H₂⁺ in a hard spheroid

Let r₁ and r₂ be the distances from z = −1 and z = 1 on the axis. An electron is kept to r₁ + r₂ < 4, with ψ = 0 on the boundary and H = −½∇² − 1/r₁ − 1/r₂, in atomic units. Enclose E, the lowest level with L_z = 0, in the 3D continuum.

Bounds are rounded outwards (lower ones down, upper ones up), as are the least and greatest ratios before they are added. Gaps come from the printed numbers.

Removing the wall and merging the charges gives E ≥ −2.

With ξ, η = (r₁ ± r₂)/2 and ψ = f(ξ)g(η), 2r₁r₂(H − ε)ψ/ψ = α(ξ) + β(η), where
  αf = (1 − ξ²)f″ − 2ξf′ − (2εξ² + 4ξ)f,
  βg = (η² − 1)g″ + 2ηg′ + 2εη²g.
For positive f and g that vanish at the wall, min α + min β ≥ 0 proves E ≥ ε, and max α + max β ≤ 0 proves E ≤ ε, since (H − ε)ψ/ψ then has one sign (Barta). Put ξ = 1 + t in f and η = 1 − 2t in g, with derivatives in t from now on. When a quotient's numerator and denominator are expanded in t^j(1 − t)^(n − j), it is a weighted mean of the ratios of their coefficients.

At ε = −0.52:
  αf = −(2t + t²)f″ − (2 + 2t)f′ − (2.96 + 1.92t − 1.04t²)f, and a finite α needs f″(1) = −(4/3)f′(1),
  f = (1 − t)(65 − 44t + 14t² − 2t³) = 65 − 109t + 58t² − 16t³ + 2t⁴,
  α = (25.6 − 22.56t + 22.64t² − 26.72t³ + 18.4t⁴ − 2.08t⁵)/(65 − 44t + 14t² − 2t³),
  with ratios 25.6/65 ≈ 0.3938, 105.44/281 ≈ 0.3752, 188.4/488 ≈ 0.3861, 161.84/426 ≈ 0.3799, 70.64/187 ≈ 0.3778, 15.28/33 ≈ 0.4630.
  βg = −(t − t²)g″ − (1 − 2t)g′ − (1.04 − 4.16t + 4.16t²)g,
  g = 9 − 6t + 7t² − 2t³ + t⁴,
  β = (−3.36 + 3.68t − 9.68t² + 16.16t³ − 18.48t⁴ + 12.48t⁵ − 4.16t⁶)/(9 − 6t + 7t² − 2t³ + t⁴),
  with ratios −3.36/9 ≈ −0.3733, −16.48/48 ≈ −0.3433, −41.68/112 ≈ −0.3721, −52.96/146 ≈ −0.3627, −41.68/112 ≈ −0.3721, −16.48/48 ≈ −0.3433, −3.36/9 ≈ −0.3733.
Since 0.375 − 0.374 > 0, E ≥ −0.52.

At ε = −0.47:
  αf = −(2t + t²)f″ − (2 + 2t)f′ − (3.06 + 2.12t − 0.94t²)f,
  f = (1 − t)(6 − 4t + t²) = 6 − 10t + 5t² − t³,
  α = (1.64 − 0.48t − 0.94t² − 5.88t³ + 0.94t⁴)/(6 − 4t + t²),
  with ratios 1.64/6 ≈ 0.2733, 6.08/20 ≈ 0.3040, 7.46/25 ≈ 0.2984, −2.64/14 ≈ −0.1886, −4.72/3 ≈ −1.5733.
  βg = −(t − t²)g″ − (1 − 2t)g′ − (0.94 − 3.76t + 3.76t²)g,
  g = 8 − 5t + 6t² − 2t³ + t⁴,
  β = (−2.52 + 0.78t − 0.52t² + 3.24t³ − 11.02t⁴ + 11.28t⁵ − 3.76t⁶)/(8 − 5t + 6t² − 2t³ + t⁴),
  with ratios −2.52/8 ≈ −0.3150, −14.34/43 ≈ −0.3335, −34.42/101 ≈ −0.3408, −41.44/132 ≈ −0.3139, −34.42/101 ≈ −0.3408, −14.34/43 ≈ −0.3335, −2.52/8 ≈ −0.3150.
Since 0.304 − 0.313 < 0, E ≤ −0.47.

Polynomials fitted to flatten α and β do better, and are checked exactly. Numerical solutions guide the fits and each ε. The ranges are taken at ε ≈ E, and gaps are relative to the free level's binding 1/2 for charge 1.
degree | range of α | range of β | lower | upper | relative gap | seconds
2 | 4.9 | 0.045 | −1.2 | 1.6 | 5.6 | 0.2
3 | 0.36 | 0.045 | −0.65 | −0.41 | 0.48 | 0.2
4 | 0.0050 | 5.7e-4 | −0.5110 | −0.5081 | 0.0058 | 0.2
6 | 7.4e-4 | 3.4e-6 | −0.50960 | −0.50925 | 7.0e-4 | 0.1
8 | 9.0e-6 | 1.2e-8 | −0.5094532 | −0.5094490 | 8.4e-6 | 0.2
11 | 9.4e-9 | 2.8e-11 | −0.5094511821 | −0.5094511777 | 8.8e-9 | 0.2
α and β approach the separation constants 0.3555 and −0.3555 (uncertified).

Scaling the wall and both foci together:
focus's z | lower | upper
0.7 | 0.25142 | 0.25143
0.9 | −0.36459 | −0.36458
1 | −0.50946 | −0.50945
1.4 | −0.71675 | −0.71674